Bottom of the lowest band, from local energies, in a body-centred orthorhombic lattice with space group Immm

A particle in the infinite continuum has H = −∇² + V, where

V = −2.5 C₁ + 1.5 C₂
C₁ = cos x cos y
C₂ = cos y cos z

The coordinates are the phases bᵢ·r of the conventional cell's reciprocal basis, so ∇² = ∂x² + 1.5∂y² + 2∂z², with energies in units of ħ²b₁²/2m. Reciprocal vectors G = (h, j, l) have integer entries with h + j + l even, and |G|² = h² + 1.5j² + 2l². Bound the least energy E₀, which is measured from V's mean.

Bounds are rounded outwards (lower ones down, upper ones up). Percentages come from the printed numbers.

Term by term, V ≥ v = −(2.5×1 + 1.5×1) = −4. To improve on E₀ ≥ −4, write H = (∇ + ∇S)†·(∇ + ∇S) + ε, with S real and periodic. Here ε = V + ∇²S − |∇S|² is the local energy of exp(−S). The first term is nonnegative and annihilates exp(−S), so min ε ≤ E₀ ≤ max ε (Barta).

Build S from C₁ and C₂. Each symmetrized wave C below has −∇²C = tC, so its coefficient in ∇Cᵢ·∇Cⱼ is that in CᵢCⱼ times (tᵢ + tⱼ − t)/2.

wave | t | size at most
C₁ | 2.5 | 1
C₂ | 3.5 | 1
C₃ = cos x cos z | 3 | 1
C₄ = cos 2x | 4 | 1
C₅ = cos 2y | 6 | 1
C₆ = cos 2z | 8 | 1
C₇ = cos x cos 2y cos z | 9 | 1
C₈ = cos 2x cos 2y | 10 | 1
C₉ = cos 2y cos 2z | 14 | 1

C₁² = 1/4 + (1/4) C₄ + (1/4) C₅ + (1/4) C₈, so |∇C₁|² = 5/8 + (1/8) C₄ − (1/8) C₅ − (5/8) C₈
C₁C₂ = (1/2) C₃ + (1/2) C₇, so ∇C₁·∇C₂ = (3/4) C₃ − (3/4) C₇
C₂² = 1/4 + (1/4) C₅ + (1/4) C₆ + (1/4) C₉, so |∇C₂|² = 7/8 + (1/8) C₅ − (1/8) C₆ − (7/8) C₉

For S = s₁C₁ + s₂C₂, ε has mean −0.625 s₁² − 0.875 s₂², and its terms include C₁ times −2.5 − 2.5 s₁ and C₂ times 1.5 − 3.5 s₂.

The coefficients −1 and 3/7 would make ∇²S cancel V. Tuned for a term-by-term estimate, S = −0.42 C₁ + 0.42 C₂ gives
ε = −0.2646 − 1.45 C₁ + 0.03 C₂ + 0.2646 C₃ − 0.02205 C₄ + 0.02205 C₆ − 0.2646 C₇ + 0.11025 C₈ + 0.15435 C₉.
The waves add up to at most 2.3179 in size, so E₀ ≥ −2.583.

Tuned for the true minimum, S = −0.5 C₁ + 0.4 C₂ gives
ε = −0.29625 − 1.25 C₁ + 0.1 C₂ + 0.3 C₃ − 0.03125 C₄ + 0.01125 C₅ + 0.02 C₆ − 0.3 C₇ + 0.15625 C₈ + 0.14 C₉.
At (0, 0, π/2), ε ≈ −1.570, and subdivision proves −1.591 ≤ ε ≤ 1.36 everywhere.

Since min ε is concave in S, it can be maximized numerically, and then proved by subdivision. The listed waves join S in order of their terms' sizes in the last ε above. The shortfall is measured from the upper end of −0.7970 ≤ E₀ ≤ −0.7969, which Ritz's method and a Schur complement give in 764 fully symmetric functions (the ground state is positive, so it has that symmetry).

waves in S | rounded coefficients of C₁, C₂ | E₀ ≥ | relative shortfall | time
C₁ and C₂ | −0.50, 0.40 | −1.589 | 99% | 50 ms
+ C₃, C₇ | −0.75, 0.38 | −1.148 | 44% | 0.1 s
+ C₄, C₈, C₉ | −0.83, 0.37 | −0.997 | 25% | 0.6 s
+ C₅, C₆ | −0.81, 0.39 | −0.993 | 25% (little gain) | 0.9 s
+ 9 more from the previous row's ε | −0.93, 0.40 | −0.870 | 9.2% | 0.7 s
+ 18 more from the previous row's ε | −0.95, 0.41 | −0.816 | 2.4% | 1.3 s

The dual of the first row minimizes the energy over densities subject only to the uncertainty relation ⟨−∇²⟩ ≥ (25/16) ⟨C₁⟩²/⟨5/8 + (1/8) C₄ − (1/8) C₅ − (5/8) C₈⟩ and those for other mixtures of C₁ and C₂. These means are uncertified:

mean of | relaxed density | ground state
C₁ | 0.63 | 0.46
C₂ | −0.51 | −0.29
−∇² | 0.75 | 0.78

Second-order perturbation theory gives −2.5²×(1/4)/2.5 − 1.5²×(1/4)/3.5 ≈ −0.7857, which is provably too high, by about 1.4% of |E₀|.